Orientation of ethynylsilane in 200 kV/cm and 30 GW/cm²

Treat ethynylsilane (SMILES C#C[SiH3]) as a rigid symmetric top with B = 4.759 GHz. A static field of 200 kV/cm acts on its dipole of 0.38 D, and a nonresonant laser of 30 GW/cm², polarized along that field, acts on its polarizability anisotropy of 4.1 Å³ (B3LYP/def2-SVPD). The coupling is 0.5034 GHz per D·kV/cm and 0.3163 GHz per Å³·GW/cm². In units of B, rounded, with constants dropped and nuclear spin ignored,

H = J² − 8.04 cos θ − 8.18 cos²θ,

where θ is the angle between axis and field. The angular momentum J has projection M = 0 on the field and K = 1 on the axis. Bound the lowest energy E in this sector, and its ⟨cos θ⟩. All claims are about this model, not about experiment.

Bounds, including derived ones and the tabulated min U and max U, are rounded outwards (lower ones down, upper ones up). Slacks come from the printed numbers.

Put c = cos θ and write the state's θ dependence as (1 − c²)^(1/2)f(c). Then H takes f to −(1 − c²)f″ + 4cf′ + (2 − 8.04c − 8.18c²)f. Dropping the derivatives gives E ≥ −14.22, from c = 1. The field-free state f = 1 has ⟨c⟩ = 0 and ⟨c²⟩ = 0.2, so E ≤ 0.364.

For f = exp(∫W dc) the local energy is

U = 2 − 8.04c − 8.18c² + 4cW − (1 − c²)(W′ + W²),

and Barta's inequalities put E between its least and greatest values on [−1, 1]. The least is concave in W, so finding a good polynomial W is a convex problem.

W = 2 gives U = −2 − 0.04c − 4.18c², with minima −6.14 at c = −1 and −6.22 at c = 1.

W = 2.07 + 0.58c gives U = −2.8649 − 2.1612c − 1.3315c² + 2.4012c³ + 0.3364c⁴, with minima −4.100 at c = −1 and −4.126 at c = 0.7.

W = 2.2498 + 0.5593c − 0.2398c² gives U ≈ −3.6209 − 1.07783c + 0.44429c² + 1.34607c³ − 0.82369c⁴ − 0.26824c⁵ + 0.0575c⁶, with minima −3.9428 at c = −1, −3.9428 at c = 0.56 and −3.9428 at c = 1.

In the table, Ritz's upper bound uses a polynomial f of one degree more than W. Degree 25 gives E ≤ −3.90517737, which is 4.27 below the field-free state's energy. Slack is the distance from min U up to that bound, relative to 4.27. The moments are those of the dual optimum, an uncertified distribution on the lowest points of U.

degree of W | min U | slack | max U | Ritz | ⟨c⟩ | ⟨c²⟩ | time
0 | −6.3 | 56% | −1.9 | −2.3 | 0.000 | 1.000 | 30 ms
1 | −4.13 | 5.3% | −2.3 | −3.53 | 0.585 | 0.529 | 50 ms
2 | −3.943 | 0.89% | −3.17 | −3.851 | 0.637 | 0.488 | 80 ms
3 | −3.9094 | 0.099% | −3.67 | −3.9001 | 0.647 | 0.481 | 90 ms
5 | −3.905206 | 0.00067% | −3.854 | −3.905163 | 0.648 | 0.480 | 200 ms
7 | −3.9051838 | 0.00015% | −3.825 | −3.90517735 | 0.648 | 0.480 | 300 ms

The state of degree 25 has ⟨c⟩ = 0.648 and ⟨c²⟩ = 0.480. Altogether −3.9051838 ≤ E ≤ −3.90517737, or about −18.58 GHz for ethynylsilane. Barta's lower bound is closer than Ritz's upper one at degree 1, 2 and 3. The constant W = 8.04/4 would make U flat, and the bound exact, if the cos²θ coupling were W² ≈ 4.04 in place of 8.18.

E is concave in the coupling x = 8.04 of cos θ, with slope −⟨cos θ⟩. Lower bounds on either side (each from its own W), with the Ritz bound at x (rounded up), therefore enclose the slope. W of degree 0 gives E ≥ −6.3 at x = −1.96 and E ≥ −11 at 18.04, so (−6.3 + 3.9)/10 ≤ ⟨cos θ⟩ ≤ (−3.9 + 11)/10, or −0.24 ≤ ⟨cos θ⟩ ≤ 0.71. W of degree 1 gives E ≥ −2.44 at x = 5.04 and E ≥ −5.94 at 11.04, so (−2.44 + 3.9)/3 ≤ ⟨cos θ⟩ ≤ (−3.9 + 5.94)/3, or 0.48 ≤ ⟨cos θ⟩ ≤ 0.68. W of degree 7 gives E ≥ −3.885764 at x = 8.01 and E ≥ −3.924618 at 8.07, so (−3.885764 + 3.905177)/0.03 ≤ ⟨cos θ⟩ ≤ (−3.905177 + 3.924618)/0.03, or 0.64710 ≤ ⟨cos θ⟩ ≤ 0.64804. The mean dipole of ethynylsilane along the field is between 0.24589 and 0.24626 D.

Gaps and ratios use the printed bounds unless stated. Intermediate decimals and uncertified values are each rounded from full precision. The final lower bound is the table's at degree 7.